Onsager's lower bound for Po¹¹⁺

The polonium ion Po¹¹⁺ has 73 electrons and a fixed nucleus, with H = Σᵢ(−½∇ᵢ² − 84/rᵢ) + W (continuum, nonrelativistic, atomic units), where W sums 1/rᵢⱼ over 2628 pairs. Bound its lowest energy E by replacing W with a one-electron potential.

Bounds are rounded outwards (lower ones down, upper ones up). Gaps and percentages come from the printed numbers.

The Hartree–Fock determinant [Xe] 4f¹⁴ 5d⁵ ⁶S gives E ≤ −20641. Its repulsion, 7319, is a spherical Hartree energy of 7686 less X = 367 for exchange and self-interaction. Dropping W leaves hydrogenic shells with 2, 8, 18, 32 and 13 electrons, so E ≥ −84²(2/2 + 8/8 + 18/18 + 32/32 + 13/50) ≥ −30059.

Smear each electron into a unit cloud ∝ exp(−|x − xᵢ|²/s²). By Newton's theorem two clouds repel by at most 1/rᵢⱼ, and the 73 clouds minus any screening charge σ have positive Coulomb energy, a square that we drop. If σ is a sum of Gaussians with charges q and radii a,

W ≥ Σᵢu(rᵢ) − D,  u(r) = Σq erf(r/√(a² + s²))/r − 1/(√(2π)s),  D = ΣΣqq′/√(π(a² + a′²)).

The electrons are now independent, so E is at least the sum of the 73 lowest levels of −½∇² − 84/r + u, less D. One Gaussian, with q = 58.1, a = 0.21 and s = 0.058, makes u = 58.1 erf(r/√0.047464)/r − 1/(0.058√(2π)) and D = 58.1²/(0.21√(2π)) ≤ 6412.74. Sturm counts bound the levels from below, per electron: 1s² −3234.86, 2s² −599.97, 2p⁶ −596.64, 3s² −150.98, 3p⁶ −145.33, 3d¹⁰ −133.06, 4s² −53.25, 4p⁶ −49.60, 4d¹⁰ −41.89, 5s² −31.13, 4f¹⁴ −29.86, 5p⁶ −29.61, 5d⁵ −26.56, so E ≥ −15367.80 − 6412.74 ≥ −21781.

Mean radii run from 0.018 to 1.0, so let each electron take, at each r, the allowed s that makes u largest. Each row refits the parameters (the first four rows start from the later ones), and its gap is measured from −20641.

Gaussians in σ | total charge | allowed widths | E ≥ | gap | gap/X | seconds
1 | 58.1 | 0.058 | −21781 | 1140 | 3.11 | 1
5 | 72.9 | 0.046 | −21367 | 726 | 1.98 | 1
4 | 73 | 0.028, 0.094 | −21122 | 481 | 1.31 | 1
5 | 73.08 | 0.021, 0.048, 0.12 | −21060 | 419 | 1.14 | 1
1 | 56.3 | all | −21568 | 927 | 2.53 | 0.6
2 | 68.3 | all | −21054 | 413 | 1.13 | 0.6
3 | 70.6 | all | −21006 | 365 | 0.995 | 2
4 | 72.8 | all | −20997 | 356 | 0.970 | 3
5 | 73.1 | all | −20995 | 354 | 0.965 | 3

Of the first row's gap, more Gaussians alone remove 36%, free widths alone 19%, and both 69%.

With the single width 0.046, (q, a) = (1.6, 0.046), (3.4, 0.059), (15.7, 0.11), (33.1, 0.31), (19.1, 0.75) gives D ≤ 7245.12 and, per electron, the lower bounds 1s² −3164.94, 2s² −556.04, 2p⁶ −546.06, 3s² −142.39, 3p⁶ −134.59, 3d¹⁰ −116.89, 4s² −42.78, 4p⁶ −39.02, 4d¹⁰ −31.33, 4f¹⁴ −20.54, 5s² −19.16, 5p⁶ −17.79, 5d⁵ −15.33, so E ≥ −14121.79 − 7245.12 ≥ −21367.

The last row's (q, a) = (1.6, 0.017), (5.5, 0.047), (14.8, 0.12), (32.4, 0.31), (18.8, 0.76) gives D ≤ 7614.12 (the unrounded sum of self-energies near 60.1, 257, 728, 1351, 186 and cross terms near 199, 220, 188, 44.6, 713, 641, 153, 1628, 408, 837). At a few radii, with one term for each Gaussian and the smeared electron's self-energy last, adding the terms as rounded:

r | best s | u(r) | screened charge 84 − ru
0.01 | 0.012 | 81 + 126 + 138 + 118 + 28 − 33 = 458 | 79.4
0.03 | 0.018 | 49 + 110 + 135 + 117 + 28 − 22 = 417 | 71.5
0.1 | 0.038 | 16.0 + 53.9 + 109.3 + 113.2 + 27.7 − 10.5 = 309.6 | 53.0
0.3 | 0.088 | 5.3 + 18.3 + 49.1 + 87.7 + 26.4 − 4.5 = 182.3 | 29.3
1 | 0.32 | 1.60 + 5.50 + 14.80 + 32.35 + 17.18 − 1.25 = 70.18 | 13.8
3 | 1.2 | 0.53 + 1.83 + 4.93 + 10.79 + 6.25 − 0.33 = 24.00 | 12.0

Its lowest levels, beside those of the bare nucleus:

subshell | electrons | −84²/2n² | level ≥ | running sum
1s | 2 | −3528 | −3086.72 | −6173.44
2s | 2 | −882 | −534.12 | −7241.68
2p | 6 | −882 | −516.81 | −10342.54
3s | 2 | −392 | −135.87 | −10614.28
3p | 6 | −392 | −127.26 | −11377.84
3d | 10 | −392 | −110.84 | −12486.24
4s | 2 | −221 | −37.48 | −12561.20
4p | 6 | −221 | −33.56 | −12762.56
4d | 10 | −221 | −26.19 | −13024.46
4f | 14 | −221 | −15.99 | −13248.32
5s | 2 | −141 | −12.45 | −13273.22
5p | 6 | −141 | −10.96 | −13338.98
5d | 5 | −141 | −8.35 | −13380.73

So E ≥ −13380.73 − 7614.12 ≥ −20995, and the gap of 354 is 1.7% of the upper bound's size and 4.8% of the repulsion. Deleting each Gaussian in turn, without refitting, costs 60, 339, 1067, 1730 and 203.

Evaluating each step in the determinant splits the gap (uncertified):

source | first row | last row
smearing | 467 | 153
square: clouds about their mean | 274 | 196
square: that mean minus σ | 318 | 1
the rest: orbital relaxation, mesh and rounding | 81 | 4

The hole energy, u minus the potential of σ, stands in for exchange. Per electron:

orbital | ⟨r⟩ | s there | exchange | hole energy | ratio
1s | 0.018 | 0.014 | −29.5 | −45.0 | 1.5
2s | 0.076 | 0.031 | −12.2 | −21.2 | 1.7
2p | 0.064 | 0.028 | −12.2 | −23.6 | 1.9
3s | 0.19 | 0.060 | −6.22 | −11.3 | 1.8
3p | 0.18 | 0.058 | −6.09 | −11.9 | 2.0
3d | 0.16 | 0.053 | −5.92 | −12.5 | 2.1
4s | 0.41 | 0.12 | −3.32 | −5.99 | 1.8
4p | 0.41 | 0.12 | −3.17 | −6.03 | 1.9
4d | 0.42 | 0.12 | −2.88 | −5.95 | 2.1
4f | 0.42 | 0.12 | −2.43 | −5.68 | 2.3
5s | 0.88 | 0.28 | −1.28 | −2.62 | 2.0
5p | 0.92 | 0.29 | −1.12 | −2.50 | 2.2
5d | 1.0 | 0.32 | −0.976 | −2.20 | 2.3

Summed over the determinant's electrons, hole energies overshoot exchange by 31, 86, 111, 99 and 17 in shells n = 1, 2, 3, 4 and 5. The gap is 44 times the 5d orbital's binding energy, 7.97, far too coarse for ionization energies.